Bottom of the lowest band, from local energies, in a hexagonal lattice with plane group p31m

A particle in the infinite continuum has H = −∇² + V, where

V = −0.6 C₁ + 0.3 C₂
C₁ = cos(2x − y) + cos(x − 2y) + cos(x + y)
C₂ = sin(3x − 2y) + sin(3x − y) − sin(2x − 3y) − sin(2x + y) − sin(x − 3y) − sin(x + 2y)

The coordinates are the phases bᵢ·r of the cell's reciprocal basis, so ∇² = ∂x² + ∂x∂y + ∂y², with energies in units of ħ²b₁²/2m. Reciprocal vectors G = (h, j) have integer entries, and |G|² = h² + hj + j². Bound the least energy E₀, which is measured from V's mean.

Bounds are rounded outwards (lower ones down, upper ones up). Percentages come from the printed numbers.

Term by term V ≥ −(0.6×3 + 0.3×6) = −3.6, and subdividing the cell proves V ≥ v = −1.81. To improve on E₀ ≥ −1.81, write H = (∇ + ∇S)†·(∇ + ∇S) + ε, with S real and periodic. Here ε = V + ∇²S − |∇S|² is the local energy of exp(−S). The first term is nonnegative and annihilates exp(−S), so min ε ≤ E₀ ≤ max ε (Barta).

Build S from C₁ and C₂. Each symmetrized wave C below has −∇²C = tC, so its coefficient in ∇Cᵢ·∇Cⱼ is that in CᵢCⱼ times (tᵢ + tⱼ − t)/2.

wave | t | size at most
C₁ | 3 | 3
C₂ | 7 | 6
C₃ = cos x + cos y + cos(x − y) | 1 | 3
C₄ = cos(3x − 2y) + cos(3x − y) + cos(2x − 3y) + cos(2x + y) + cos(x − 3y) + cos(x + 2y) | 7 | 6
C₅ = cos 3x + cos 3y + cos(3x − 3y) | 9 | 3
C₆ = cos(4x − 2y) + cos(2x − 4y) + cos(2x + 2y) | 12 | 3
C₇ = sin(4x − 3y) + sin(4x − y) − sin(3x − 4y) − sin(3x + y) − sin(x − 4y) − sin(x + 3y) | 13 | 6
C₈ = cos 4x + cos 4y + cos(4x − 4y) | 16 | 3
C₉ = sin(5x − 3y) + sin(5x − 2y) − sin(3x − 5y) − sin(3x + 2y) − sin(2x − 5y) − sin(2x + 3y) | 19 | 6
C₁₀ = cos(5x − 4y) + cos(5x − y) + cos(4x − 5y) + cos(4x + y) + cos(x − 5y) + cos(x + 4y) | 21 | 6
C₁₁ = cos 5x + cos 5y + cos(5x − 5y) | 25 | 3
C₁₂ = cos(6x − 3y) + cos(3x − 6y) + cos(3x + 3y) | 27 | 3
C₁₃ = cos(6x − 4y) + cos(6x − 2y) + cos(4x − 6y) + cos(4x + 2y) + cos(2x − 6y) + cos(2x + 4y) | 28 | 6

C₁² = 3/2 + C₁ + C₅ + (1/2) C₆, so |∇C₁|² = 9/2 + (3/2) C₁ − (3/2) C₅ − (3/2) C₆
C₁C₂ = −(1/2) C₂ + (1/2) C₇ + (1/2) C₉, so ∇C₁·∇C₂ = −(3/4) C₂ − (3/4) C₇ − (9/4) C₉
C₂² = 3 + C₃ − C₁ − C₄ − C₆ + C₈ + C₁₀ + C₁₁ − C₁₂ − (1/2) C₁₃, so |∇C₂|² = 21 + (13/2) C₃ − (11/2) C₁ − (7/2) C₄ − C₆ − C₈ − (7/2) C₁₀ − (11/2) C₁₁ + (13/2) C₁₂ + (7/2) C₁₃

For S = s₁C₁ + s₂C₂, ε has mean −4.5 s₁² − 21 s₂², and its terms include C₁ times −0.6 − 3 s₁ − 1.5 s₁² + 5.5 s₂² and C₂ times 0.3 − 7 s₂ + 1.5 s₁s₂.

The coefficients −0.2 and 3/70 would make ∇²S cancel V. Tuned for a term-by-term estimate, S = −0.21 C₁ + 0.041 C₂ gives
ε = −0.233751 − 0.0269045 C₁ + 0.000085 C₂ − 0.0109265 C₃ + 0.0058835 C₄ + 0.06615 C₅ + 0.067831 C₆ − 0.012915 C₇ + 0.001681 C₈ − 0.038745 C₉ + 0.0058835 C₁₀ + 0.0092455 C₁₁ − 0.0109265 C₁₂ − 0.0058835 C₁₃.
The waves add up to at most 0.9974 in size, so E₀ ≥ −1.232.

Tuned for the true minimum, S = −0.17 C₁ + 0.033 C₂ gives
ε = −0.152919 − 0.1273605 C₁ + 0.060585 C₂ − 0.0070785 C₃ + 0.0038115 C₄ + 0.04335 C₅ + 0.044439 C₆ − 0.008415 C₇ + 0.001089 C₈ − 0.025245 C₉ + 0.0038115 C₁₀ + 0.0059895 C₁₁ − 0.0070785 C₁₂ − 0.0038115 C₁₃.
Subdivision proves −0.444 ≤ ε ≤ 0.35 everywhere.

Since min ε is concave in S, it can be maximized numerically, and then proved by subdivision. The listed waves join S in order of their terms' sizes in the last ε above. The shortfall is measured from the upper end of −0.2376 ≤ E₀ ≤ −0.2375, which Ritz's method and a Schur complement give in 468 fully symmetric functions (the ground state is positive, so it has that symmetry).

waves in S | rounded coefficients of C₁, C₂ | E₀ ≥ | relative shortfall | time
C₁ and C₂ | −0.17, 0.033 | −0.439 | 85% | 20 ms
+ C₆, C₉ | −0.18, 0.036 | −0.369 | 55% | 36 ms
+ C₄, C₅, C₇ | −0.20, 0.040 | −0.307 | 29% | 51 ms
+ C₃, C₈, C₁₀, C₁₁, C₁₂, C₁₃ | −0.21, 0.040 | −0.265 | 12% | 85 ms
+ 13 more from the previous row's ε | −0.21, 0.040 | −0.250 | 5.3% | 0.5 s

Add one wave to C₁ and C₂ and optimize again, for six of the eleven others. C₄ with a rounded coefficient of 0.0022 gives E₀ ≥ −0.417 (removing 11% of the shortfall), C₅ with 0.0044 gives −0.427 (6.0%), C₆ with 0.0056 gives −0.380 (29%), C₇ with −0.0016 gives −0.422 (8.4%) and C₉ with −0.00038 gives −0.420 (9.4%). C₁₀ removes little or nothing.

Second-order perturbation theory gives −0.6²×(3/2)/3 − 0.3²×3/7 ≈ −0.2186, which is provably too high, by about 8.0% of |E₀|.